Size consistency of a 2-RDM bound: 4 electrons in 4 orbitals of triplet thionyl imide, far from one C–O σ bond and one unpaired electron of the radical cation of ethyl formate with its C4–O5 bond stretched to 2.50 Å

A. Triplet thionyl imide (HNOS, SMILES N=S=O). Bond lengths in Å: S–O 1.48. We keep 4 electrons in 4 localized ROHF/6-31G orbitals of the triplet, and freeze the other 28. Filled in the mean field: 1 = σ(S–O). Half filled: 2 = p(N), 3 = π*(S–O). Empty: 4 = σ*(S–O).

B. C₃H₆O₂⁺, the radical cation of ethyl formate (SMILES CCOC=O, with its heavy atoms numbered from the left), with its C4–O5 bond stretched from 1.21 to 2.50 Å. We keep 3 electrons in 3 atom-centred combinations of ROHF/6-31G* orbitals of the doublet, and freeze the other 36. They are 5 = sp(C4→O5), 6 = p(O5→C4), 7 = p(O5).

H = Σ h_pq E_pq + ½ Σ (pq|rs)(E_pq E_rs − δ_qr E_ps), where E_pq = a_p†a_q + b_p†b_q, and a and b annihilate up and down electrons. Our bounds are for this finite model, defined by these rounded integrals, with h_pq = h_qp, (pq|rs) = (qp|rs) = (rs|pq) and all others zero. All energies are in millihartree.
h11 = −2710, h22 = −1297, h33 = −1818, h44 = −1417, h55 = −1340, h66 = −1734, h77 = −1730, h12 = 60, h13 = 4, h14 = 190, h23 = −63, h24 = −125, h34 = −9, h56 = −62, h57 = −1, h67 = 1
(11|11) = 770, (11|22) = 263, (11|33) = 560, (11|44) = 594, (22|22) = 635, (22|33) = 241, (22|44) = 285, (33|33) = 584, (33|44) = 480, (44|44) = 518, (55|55) = 630, (55|66) = 269, (55|77) = 241, (66|66) = 734, (66|77) = 699, (77|77) = 827
(12|12) = 12, (13|13) = 31, (14|14) = 144, (23|23) = 4, (24|24) = 24, (34|34) = 25, (56|56) = 5, (67|67) = 39
(11|12) = −54, (11|13) = −4, (11|14) = −112, (11|23) = 9, (11|24) = 57, (11|34) = 7, (22|12) = 34, (22|13) = −1, (22|14) = 21, (22|23) = 1, (22|24) = −72, (22|34) = −6, (33|12) = −40, (33|13) = 1, (33|14) = −116, (33|23) = 12, (33|24) = 45, (33|34) = 11, (44|12) = −32, (44|13) = −4, (44|14) = −61, (44|23) = 4, (44|24) = 37, (44|34) = 5, (55|56) = −5, (55|67) = −1, (66|56) = −16, (66|57) = 1, (66|67) = −2, (77|56) = −17, (77|57) = 1, (77|67) = −2
(12|13) = 2, (12|14) = 30, (12|23) = −3, (12|24) = −12, (12|34) = −5, (13|14) = −1, (13|23) = −4, (13|24) = −2, (13|34) = −20, (14|23) = −12, (14|24) = −23, (14|34) = −8, (23|24) = 1, (23|34) = 5, (24|34) = 2, (57|67) = −2

A and B are so far apart that they don't interact, but we treat them as one system, so N = 7. Does the error of a lower bound add over the two, and how cheaply can we bound the energy E of the lowest doublet to within 0.5, using no density matrix that covers a whole molecule? The variational 2-RDM (two-electron reduced density matrix) lower bound, or bootstrap, is a semidefinite program. Its unknowns are the one- and two-body moments (expectation values), and it minimizes ⟨H⟩ under conditions that the true state meets. The moments that it finds, the minimizer, need not be those of any state. They can be taken real, and averaged over spin rotations, the changes of orbitals' signs that leave H unchanged and a common phase of A's orbitals. For an open shell, averaging over rotations makes the program smaller but the bound weaker. We start with the sum rules ⟨N⟩ = 7, ⟨E_pq N⟩ = 7⟨E_pq⟩ and ⟨S²⟩ = ¾, and with ⟨O†O⟩ ≥ 0 for every O that removes two electrons (the P condition), adds two (Q) or moves one (G). At each step we try further conditions, going on to larger ones, up to a limit, if none gains much. We shortlist them by their results, and from that list keep the cheapest that meets the target, or else the cheapest that gains at least nine tenths as much as the best.

For orbital 1, say, n1 = E11, m1 = 2 − n1, q1 = n1 − 1, S1 is its spin, and s1 projects on single occupation. A configuration lists the number of electrons in each orbital. The upper bound comes from a trial state, here the lowest doublet eigenvector, at −9634.73. Its main configurations, with their weights rounded down, are 2110111 82.3%, 2110201 6.6%, 2110021 3.8%, 2200111 3.8%, 2020111 1.5%, 2101111 0.36%. Numbers are computed in floating point unless they are called proved. Proved bounds are rounded outwards. Unproved energies and gains can be off by 1 in their last digit, as we round them so that they add up. Working uses the printed numbers, an expectation value given without working uses the unrounded moments, and a 0 may be a small number rounded.

The best way to share the electrons is A with 4 electrons and spin 0, at −5949.177, and B with 3 electrons and spin ½, at −3685.557. On each alone, P, Q and G leave gaps of 1.19 and 4.24, which add up to 5.43. H has no terms that link A and B, so equally good minimizers can differ in the moments that do, and a difference or violation there may cost no energy.

Step 1. P, Q and G give −9649.67, which leaves a gap of 14.94. We show a few of the moments, rounded, in units of 10⁻³. We mostly pick ones that differ a lot from the trial state's, or that a test below depends on.
moment | meaning | trial state | minimizer
q5 | excess electrons in sp(C4→O5) of B | 30 | 85
s6 | p(O5→C4) of B singly occupied | 887 | 842
q6q7 | excess electrons in p(O5→C4) of B times excess electrons in p(O5) of B | 0 | −33
S2·S3 | spin correlation of p(N) of A and π*(S–O) of A | −700 | −575
S3·S7 | spin correlation of π*(S–O) of A and p(O5) of B | 0 | −51
S6·S7 | spin correlation of p(O5→C4) of B and p(O5) of B | 182 | 196
E65 | an electron from sp(C4→O5) of B to p(O5→C4) of B | 598 | 608
Against the trial state, the minimizer changes the terms of H that move no electrons by −1.7. Among the others, it saves most on moving an electron from sp(C4→O5) of B to p(O5→C4) of B (−4.1), then a pair from σ(S–O) of A to σ*(S–O) of A (−3.2), then an electron from σ(S–O) of A to p(N) of A (−2.4).

From the trial state to the minimizer, A's mean number of electrons goes 4.0000 → 3.8928, its variance 0.0000 → 0.0066 and its squared spin 0.0000 → 0.1748. A's energy changes by +30.57, and B's by −45.51.

To find the numbered tests, we scan thousands of simple inequalities at the minimizer, and pick a few that it breaks, favouring short ones with a large estimated gain.

(1) W = 3 S5·S6 − 5 S6·S7 vanishes unless p(O5→C4) of B has an unpaired electron. If only orbital 5 has one too, W ≥ −9/4, and if only 7 has, W ≥ −5/4. If both have, W is −½ in the quartet and −3 or 4 in the doublets. So W ≥ −3 s6.
⟨3 s6 + 3 S5·S6 − 5 S6·S7⟩ = 3(842) + 3(−584) − 5(196) = −206, which is impossible. The trial state gives 3.6.

(2) X = q5 + q6 + q7, the electrons in molecule B less 3, takes integer values, so X² ≥ X.
⟨X⟩ = ⟨q5 + q6 + q7⟩ = 85 + (−2) + 24 = 107
⟨X²⟩ = ⟨3 − s5 − s6 − s7 + 2 q5q6 + 2 q5q7 + 2 q6q7⟩ = 3000 − 863 − 842 − 976 + 2(−139) + 2(21) + 2(−33) = 17
⟨½X(X − 1)⟩ = ½(17) − ½(107) = −45, which is impossible. The trial state gives 0.

Erdahl's T1 condition is ⟨O†O + OO†⟩ ≥ 0 for any sum O of products of three annihilators. The three-body terms cancel. T2 is like T1, but for products of a creator followed by two annihilators. T2′ extends T2 by letting each of its two squares add its own single annihilators, on any of the same orbitals, to O. Braces limit O to some orbitals. Three sets in braces give the orbitals for each of O's three factors. Doublet or quartet limits O to that spin. We can ask that a few orbitals have a positive reduced density matrix, with only the electron numbers and spins that the other orbitals can complete. Its higher moments are new unknowns, shared with any other condition on those orbitals.
A condition's cost is its number of Lagrange multipliers: one for an equation or inequality, and r(r + 1)/2 for each spin block with r rows, which makes 3724 for P, Q and G. Its least eigenvalue is that of its matrix at the current minimizer, in the moments' units, with a row for each distinct product of operators. Its gain is the rise in the bound when we add it and solve again. A density matrix has a row for each allowed state. Higher moments are chosen to make the least eigenvalue as large as possible, even where kept conditions share them.
We usually include T1 or T2 on one whole molecule, drawn at random. To search for good orbitals for another condition, we estimate the gains of many choices, solve with up to three of the most promising, and list the best. Other candidates may just take the orbitals of a numbered test. In all we solve with 16 conditions, and list 10.
condition | cost | least eigenvalue | gain
(2) alone | 1 | – | 7.90
(1) alone | 1 | – | 2.50
(2) for every choice of orbitals | 35 | – | 7.90
(1) for every choice of orbitals | 210 | – | 2.69
T1 on {4,5,6,7} | 220 | −37 | 9.02
T1 on {1,2,3,4} | 220 | −45 | 9.09
T2′ on {2,4}†{2,3}{3,4} | 231 | −7.3 | 2.05
density matrices of {1,2,3}, {1,2,4} and {2,3,4} | 315 | −2.7 | 8.88
T2′ on {5,6,7} | 606 | −55 | 7.92
quartet T1 | 630 | −6.1 | 1.24
We keep T1 on {1,2,3,4}, and the gap falls to 5.85.

Step 2. The unit is now 10⁻⁴.
moment | meaning | trial state | minimizer
S5·S6 | spin correlation of sp(C4→O5) of B and p(O5→C4) of B | −5829 | −6354
S5·S7 | spin correlation of sp(C4→O5) of B and p(O5) of B | −2638 | −2119
S6·S7 | spin correlation of p(O5→C4) of B and p(O5) of B | 1816 | 1945
E41 | an electron from σ(S–O) of A to σ*(S–O) of A | 181 | 167
E65 | an electron from sp(C4→O5) of B to p(O5→C4) of B | 5982 | 6074

A's mean number of electrons goes 4.0000 → 3.9748, its variance 0.0000 → 0.0034 and its squared spin 0.0000 → 0.0362. A's energy changes by +9.51, and B's by −15.36.

(3) W = S5·S6 − S6·S7 vanishes unless p(O5→C4) of B has an unpaired electron. If only orbital 5 has one too, W ≥ −¾, and if only 7 has, W ≥ −¼. If both have, W is 0 in the quartet and ±½√3 in the doublets. So, rounding down, W ≥ −⅞ s6.
⟨⅞ s6 + S5·S6 − S6·S7⟩ = ⅞(8810) + (−6354) − 1945 ≈ −590, which is impossible. The trial state gives 114. Mixing in 590/704 ≈ 84% of the trial state would repair it, so alone it can close at most that much of the gap.

(4) This tests the spins and occupations of molecule B with the T2′ operators u = a6E67, v = E57a5 and w = m6a7, writing (u,v) for ⟨u†v + vu†⟩.
(u,u) = ⟨½ − ½ q6 + ½ s6 − 2 S6·S7⟩ = 5670
(v,v) = ⟨½ + ½ q5 + ½ s5 − 2 S5·S7⟩ = 13909
(w,w) = ⟨2 − 2 q6 − s6⟩ = 11809
(u,v) = ⟨−¼ − ¼ q5 + ¼ q6 + ¼ q5q6 + S5·S6⟩ = −9346
(u,w) = ⟨1 − q6 − ½ s6⟩ = 5905
(v,w) = ⟨−½ − ½ q5 + ½ q6 + ½ q5q6⟩ = −5983
For O = 4u + 2v − w, (O,O) = 16(5670) + 4(13909) + 11809 + 16(−9346) − 8(5905) − 4(−5983) = −14679, which is impossible. The trial state gives 2747. So alone it can close at most 14679/17426 ≈ 84% of the gap.

We solve with 14 conditions, and list 10.
condition | cost | least eigenvalue | gain
(4) alone | 1 | – | 1.43
(3) alone | 1 | – | 2.70
(3) for every choice of orbitals | 210 | – | 2.70
T1 on {4,5,6,7} | 220 | −416 | 5.60
T2′ on {5,6,7}†{5}{5,6,7} | 252 | −401 | 5.08
quartet T2 on {4,5,6,7} | 300 | −297 | 2.34
density matrices of {1,2,4}, {2,3,4} and {4,5,6} | 315 | −4.0 | 0.69
T2 on {5,6,7} | 423 | −631 | 5.30
T2′ on {5,6,7} | 606 | −656 | 5.54
quartet T1 | 630 | −98 | 0.07
The last addition has cut the gain of quartet T1 from 1.24 to 0.07. We keep T1 on {4,5,6,7}, and the gap falls to 0.25.

In place of our additions, the density matrices of {1,2,3,4} and {5,6,7} would treat each molecule exactly, cost 1048 and leave 0.00. Since H conserves A's number of electrons, we could also fix it with further sum rules, and take the least of the bounds for all possible numbers. For those nearest the trial state's, P, Q and G alone then give −9372.15 for 3, −9640.84 for 4 and −8798.19 for 5.

Our two additions cost 440, and meet the target. Leaving out each addition in turn would lose 5.67 and 5.60. For comparison, P, Q and G would leave 0.25 with all of T1 at a cost of 6958, or 1.82 with all of T2′ at a cost of 74781.

For the member of the multiplet with Sz = S, which S₊ annihilates, instead of the average over rotations, P, Q and G alone would cost 10675 and leave an energy gap of 10.60.

For the conditions that we kept, the Lagrange multipliers write H as a constant plus terms with nonnegative expectation values (a sum-of-squares certificate, too long to print). Rounding them and the trial state, checking in exact arithmetic and rounding the result outwards proves −9634.99 ≤ E ≤ −9634.73.
Evaluating the certificate in the trial state shows where the remaining gap is, rounded so as to add up: 0.05 in P, 0.01 in Q, 0.10 in G and 0.09 in T1 on {1,2,3,4}. The other condition has under 0.01.